The spin of six strongly repelling electrons on a seven-site cluster with 12 bonds

The seven sites have one orbital each, and the 12 bonds are 1–2–3–4, 5–6–7, 1–4, 1–5, 2–5, 2–6, 2–7, 3–5 and 3–6. The Hamiltonian is H = −t Σ hᵢⱼ + U Σ nᵢ↑nᵢ↓, where hᵢⱼ = Σσ (c†ᵢσ cⱼσ + h.c.) hops along a bond. Here t = 1, so energies are in units of t.

This finite Hubbard model holds six electrons, and E(S) is its lowest energy with total spin S. Which spin does the ground state have at large U, and from which U on can that be proved?

Each U that suffices for the proof is rounded up, as are bounds marked ≤. Ratios come from the printed numbers.

The one-electron levels are −3.72627, −1.07488, −0.18426, 0, 1.10918, 1.63579 and 2.24043. The fully polarized state fills the lowest six, for an energy of −2.2404 at any U. There is one hole, and the product of the matrix elements −t is negative around the loop through sites 1, 2 and 5, so Nagaoka's sign condition fails. Let T be the hopping, P project on states with no doubly occupied site, and Q = 1 − P. At U = ∞ only PTP is left.

S | multiplets in P | in Q | lowest of T | lowest of PTP
0 | 35 | 455 | −9.9708 | −2.8421
1 | 63 | 525 | −9.7866 | −2.8639
2 | 35 | 105 | −7.6025 | −2.7479
3 | 7 | 0 | −2.2404 | −2.2404

The triplet wins at U = ∞, and since that state feels no repulsion, its energy E* ≈ −2.8639 is an upper bound at every U. For another spin, let γ be the height of PTP above E*, and κ the depth of T below E*, so that Q(H − E*)Q ≥ U − κ. With B = QTP, the Schur complement shows that this spin lies above E* once U > κ + ‖B(PTP − E*)⁻¹B†‖, and more crudely once U > κ + ‖B‖²/γ. For S = 0 the crude value is about 7.1069 + 25.47/0.0218. Keeping all of QHQ gives the exact U at which the spin passes E*. Each value is rounded up and verified (0.1 s in all), and covers every larger U. S = 3 has no states in Q, and stays above E*.

S | κ | γ | ‖B‖² | U that suffices: crude | with the resolvent | with all of QHQ
0 | 7.1069 | 0.0218 | 25.47 | 1176 | 827 | 819
2 | 4.7386 | 0.1160 | 15.99 | 143 | 131 | 126

So the ground state is a triplet for every U ≥ 819. The crude test asks for 1.44 times that, and the resolvent for 1.01 times. The triplet's own energy is lower at finite U, and an upper bound found at one U holds for all smaller U. Using it in place of E* extends the proof a step at a time.

from U | E(1) ≤ | first other spin to reach it | proved down to U
819 | −2.8873 | 0 | 396
396 | −2.9124 | 0 | 255
255 | −2.9393 | 0 | 185
185 | −2.9678 | 0 | 143
143 | −2.9984 | 0 | 116
116 | −3.0298 | 0 | 96.1
96.1 | −3.0642 | 0 | 81.5
81.5 | −3.1002 | 0 | 70.4

Together these prove S = 1 for all U ≥ 70.4, where we stop. Uncertified values of E(S) − E*, for the spins that depend on U, are:

U | S = 0 | S = 1 | S = 2
10 | −1.920 | −1.770 | −1.235
20 | −0.987 | −0.941 | −0.595
50 | −0.348 | −0.385 | −0.173
100 | −0.158 | −0.193 | −0.029
200 | −0.068 | −0.096 | 0.043
500 | −0.014 | −0.038 | 0.087
1000 | 0.004 | −0.019 | 0.101

Other electron numbers N < 7 go the same way.

N | E* | other S | κ | γ | ‖B‖² | U with the resolvent | with all of QHQ
2 | −5.9756 (S = 0) | 1 | −1.1745 | 1.1745 | 0.00 | 0 | 0
3 | −6.4409 (S = 1/2) | 3/2 | −1.4555 | 1.4555 | 0.00 | 0 | 0
4 | −6.0482 (S = 0) | 1 | 2.6635 | 0.1921 | 17.89 | 74.8 | 68.2
4 | the same | 2 | −1.0628 | 1.0628 | 0.00 | 0 | 0
5 | −5.0264 (S = 3/2) | 1/2 | 4.7602 | 0.0596 | 22.86 | 303 | 296
5 | the same | 5/2 | −1.1502 | 1.1502 | 0.00 | 0 | 0